Consistent marginals for the spin-(3/2, 2) Heisenberg chain with biquadratic and bicubic exchange

Each cell n ∈ ℤ has spins aₙ and bₙ of lengths 3/2 and 2 (ħ = 1), and

H = Σₙ [aₙ·bₙ + bₙ·aₙ₊₁ − 0.5 [(aₙ·bₙ)² + (bₙ·aₙ₊₁)²] + 0.02 [(aₙ·bₙ)³ + (bₙ·aₙ₊₁)³]].

Bound the ground-state energy per cell, e, by requiring a cluster's density matrix to look translation invariant.

Gaps and percentages come from the printed, rounded numbers, unless stated otherwise.

On the consecutive sites a₁, b₁, a₂, b₂ (written a₁…b₂), sharing each term equally among its copies gives

K = (1/2) (a₁·b₁ + a₂·b₂) + b₁·a₂ − (1/4) [(a₁·b₁)² + (a₂·b₂)²] − (1/2) (b₁·a₂)² + (1/100) [(a₁·b₁)³ + (a₂·b₂)³] + (1/50) (b₁·a₂)³,

whose translates add up to H. The lowest sectors of K begin at −26.1792 for total spin 1 (10 multiplets), −24.340 for 2 (13) and −22.694 for 3 (13). So e ≥ −26.180 (bounds are verified and rounded outwards). Averaged over translations, the true state has the same reduced density matrix (marginal) on a₁b₁ and a₂b₂, and minimizing ⟨K⟩ under that condition raises the bound to −25.694. To see what matters, each row below requires one more operator to have the same mean on all its copies in the cluster. Each was picked for its gain and simplicity, from up to 13 tried at that step.

operator | copies' means in the previous optimal density matrix | e ≥ | part of the full gain so far | lost if only this row is dropped (from unrounded values)
aₙ·bₙ | −3.92, −3.38 | −25.795 | 79% | 18%
(aₙ·bₙ)² | 16.01, 15.14 | −25.713 | 96% | 11%
(aₙ·bₙ)³ | −64.62, −65.23 | −25.694 | 100% | 4%

The multipliers of these conditions add terms that cancel between translates. Rounded, they give the certificate

K′ = −0.76 a₁·b₁ + 1.76 a₂·b₂ + b₁·a₂ + 0.12 (a₁·b₁)² − 0.62 (a₂·b₂)² − 0.5 (b₁·a₂)² + 0.065 (a₁·b₁)³ − 0.045 (a₂·b₂)³ + 0.02 (b₁·a₂)³.

The lowest sectors of K′ begin at −25.696 for total spin 1, −25.125 for 2, −25.611 for 3 and −25.602 for 4. So e ≥ −25.696. The last row's −25.694 uses the multipliers before rounding, in a separate certificate.

Matrix-product states of bond dimension χ give e ≤ −23.203 (χ = 2), −24.350 (χ = 4), −24.560 (χ = 8), −24.576 (χ = 16) and −24.578 (χ = 32). The best product state found has −19.860, so the correlation energy is about 4.718. The table's three lower bounds impose no condition, equal means for the terms of H, and equal marginals. The gap from the third to −24.578 is given relative to the correlation energy.

best cluster tried of each length | states | no condition | terms of H | marginals | gap | time
b₁a₂b₂ | 100 | −25.747 | −25.747 | −25.747 | 25% | 0.09 s
a₁…b₂ | 400 | −26.180 | −25.694 | −25.694 | 24% | 0.3 s
b₁…b₃ | 2000 | −25.289 | −25.087 | −25.060 | 10% | 0.7 s
a₁…b₃ | 8000 | −25.575 | −25.054 | −24.896 | 6.7% | 4 s

Hence −24.896 ≤ e ≤ −24.578. The lower bound comes from the marginals on a₁…b₃, by a separate certificate that is not printed. On a₁…b₃, operators outside H close 33% of the gap left at −25.054.

uncertified mean | optimum on 4 spins | on 6 | trial state
aₙ·bₙ | −3.624 | −3.595 | −3.548
bₙ·aₙ₊₁ | −3.718 | −3.595 | −3.548
(aₙ·bₙ)² | 15.533 | 15.180 | 14.999
(bₙ·aₙ₊₁)² | 15.891 | 15.180 | 14.999
(aₙ·bₙ)³ | −64.717 | −63.160 | −62.103
(bₙ·aₙ₊₁)³ | −67.212 | −63.158 | −62.102

The optimum has entropy 1.82 bits on a₁…b₂ but 2.76 on a₁b₁, a drop that no translation-invariant state can have. On a₁…b₃ the drop is 1.2 bits.

With coefficient g on O = (aₙ·bₙ)³ + (bₙ·aₙ₊₁)³, equal marginals within a₁…b₃ and freshly optimized trial states with χ ≤ 16 give:

g | e ≥ | e ≤ | product state | gap | ⟨O⟩ at the optimum | in the trial state
0.01 | −23.633 | −23.334 | −18.930 | 6.8% | −126.281 | −124.149
0.02 | −24.896 | −24.576 | −19.860 | 6.8% | −126.318 | −124.188
0.03 | −26.159 | −25.818 | −20.790 | 6.8% | −126.347 | −124.220
0.04 | −27.423 | −27.061 | −21.720 | 6.8% | −126.372 | −124.247
0.06 | −29.951 | −29.546 | −23.580 | 6.8% | −126.410 | −124.288